A moment bootstrap for the spinless t–V model on a chain with triangles and three sites per cell at n = 5/9

Spinless fermions move on an infinite one-dimensional lattice with sites A, B and C in each cell. Each cell's bonds, with the far end's cell offset in brackets, are of three types:
  α: A–B, B–A(1)
  β: A–C
  γ: B–B(1)
Coordination numbers are 3 for A, 4 for B, and 1 for C.

  H = Σ_bonds [−t T_ij + V n_i n_j],

with T_ij = c†_i c_j + h.c. and n_i = c†_i c_i. Here t = 1 and V = 2. There are n = 5/9 fermions per site, or 5/3 per cell, and e is the ground-state energy per site. Which families of operators raise the lower bound on e most?

Bounds on e are rounded outwards (lower ones down, upper ones up). Gaps and percentages come from the rounded bounds.

For any operators O_a, the matrix ⟨O_a† O_b⟩ is positive semidefinite. The expectation values (moments) of a ground state averaged over the symmetries of H obey this. So the least energy of all symmetric moments that do, and that have the given density, is a lower bound, which a sum of squares certifies. Sites are named by position, so B1 is site B of cell 1. The equations of motion
  [c(A1), H] = −[c(B0) + c(B1) + c(C1)] + 2 [n(B0) + n(B1) + n(C1)] c(A1),
  [c(B1), H] = −[c(B0) + c(A1) + c(A2) + c(B2)] + 2 [n(B0) + n(A1) + n(A2) + n(B2)] c(B1),
  [c(C0), H] = −c(A0) + 2 n(A0) c(C0)
suggest which O to try.

Positive density matrices on single bonds, kept throughout, give e ≥ −1.16106. At that optimum the amplitudes g = ⟨c†_i c_j⟩ around site B have Σg² = 4 × 0.500² ≈ 1.000, above Pauli's limit ⟨n⟩(1 − ⟨n⟩) = 0.500 × 0.500 ≈ 0.250. Operators are taken from windows: those of radius 0 to 4, counted in bonds, around the site B0 hold 1, 5, 11, 17 and 23 sites. Taking as O every c_i and c†_i in the largest window gives −0.57506. With windows of radius 0, 1, 2, 3 and 4 this bound is −1.16106, −0.66801, −0.58420, −0.57641 and −0.57506.

Upper bounds come from trial states. Uncorrelated sites, filled at random, have energy 200/243. A Hartree–Fock state with about equal densities on equivalent sites gives e ≤ −0.27232. Matrix-product states of bond dimension 16, 40 and 100 give e ≤ −0.28654, −0.28682 and −0.28684. A gap is the distance from a lower bound to −0.28684, relative to the energy 200/243 + 0.28684 ≈ 1.10989 gained over the uncorrelated sites.

Each round now tries every remaining family and keeps the best. One-site operators fill the window of radius 3, and the others that of radius 2, which has 14 bonds. Here a pair i, j is a bond; a triple i, j, k is any three connected sites; l is two bonds from i; ñ_i = n_i − ½. Adjoints are included. The 5-site ρ is the density matrix of the sites A0 B0 A1 B1 C1. A ground state also has ⟨[H, O]⟩ = 0, which is tried for number-conserving O of low degree whose equation needs no new moments. Trials above a size limit were skipped. Each entry is the rise of the rounded lower bound, in percent of the distance 0.28822 from −0.57506 to the upper bound, and 0 stands for anything under 0.05.
family | new moments at first | round 1 | round 2 | round 3
{n_i, c†_i c_j} | 122 | 86.4 | 0.4 | 0
c_i c_j | 28 | 51.7 | 0 | 0
ñ_i c_j | 202 | 93.1 | kept | kept
ñ_i ñ_j | 27 | 78.3 | 0 | 0
c†_i c_j c_k | 612 | 0 | 3.8 | kept
ñ_i ñ_j c_k | 704 | 90.7 | 3.0 | not tried
c†_i c_l | 77 | 0 | 0 | 0
c_i c_l | 48 | 0 | 0 | 0
ñ_i c_l | 288 | 7.0 | 3.3 | not tried
5-site ρ | 109 | 84.1 | 1.1 | 0
⟨[H, O]⟩ = 0 | 0 | no equations | 0.6 | 0.2
Once ñ_i c_j is in, the gain from c†_i c_j c_k grows from 0% to 3.8%. Once ñ_i c_j is in, the gain from ⟨[H, O]⟩ = 0 grows from 0% to 0.6%. Most of what ñ_i ñ_j c_k offered in round 1 is also supplied by ñ_i c_j. Most of what {n_i, c†_i c_j} offered in round 1 is also supplied by ñ_i c_j.

In the ladder each row adds to those above it. The last columns are some uncertified means at one optimum. Sums and limits use their unrounded values.
added | moments | largest matrix | seconds for this solve alone | lower bound | gap | T_ij on α | n_i n_j on α | T_ij on β | T_ij on γ | n_i n_j on γ | Σg² | Pauli's limit
bonds only | 9 | 2 | <0.1 | −1.16106 | 79% | 1.000 | 0.000 | 0.817 | 1.000 | 0.000 | 1.000 | 0.250
c_i | 48 | 23 | <0.1 | −0.57506 | 26% | 0.427 | 0.000 | 0.754 | 0.451 | 0.000 | 0.193 | 0.250
ñ_i c_j | 250 | 51 | 0.2 | −0.30679 | 1.8% | 0.461 | 0.060 | 0.497 | 0.427 | 0.142 | 0.197 | 0.249
c†_i c_j c_k | 1095 | 111 | 3 | −0.29577 | 0.80% | 0.464 | 0.065 | 0.490 | 0.432 | 0.155 | 0.201 | 0.249
⟨[H, O]⟩ = 0 | 1095 | 111 | 3 | −0.29524 | 0.76% | 0.463 | 0.064 | 0.486 | 0.434 | 0.160 | 0.201 | 0.249

From the bound −0.29524 after round 3, leaving out ñ_i c_j costs 0.22660; c_i costs 0.02565; c†_i c_j c_k costs 0.00970; ⟨[H, O]⟩ = 0 costs 0.00053.

The gap 0.00840 of the best bound splits among the terms of H by the difference of their uncertified means:
term | coefficient per site | mean in the bound | in the best trial state | part of the gap
T_ij on α bonds | −2/3 | 0.46283 | 0.46207 | 0.0005
n_i n_j on α bonds | 4/3 | 0.06374 | 0.06817 | 0.0059
T_ij on β bonds | −1/3 | 0.48594 | 0.48844 | −0.0008
n_i n_j on β bonds | 2/3 | 0.19204 | 0.19910 | 0.0047
T_ij on γ bonds | −1/3 | 0.43380 | 0.43095 | 0.0010
n_i n_j on γ bonds | 2/3 | 0.16032 | 0.15604 | −0.0029

Result: −0.29524 ≤ e ≤ −0.28684, a gap of 0.76%. The best mean-field energy found, −0.27232, is too high by 0.01452 to 0.02292.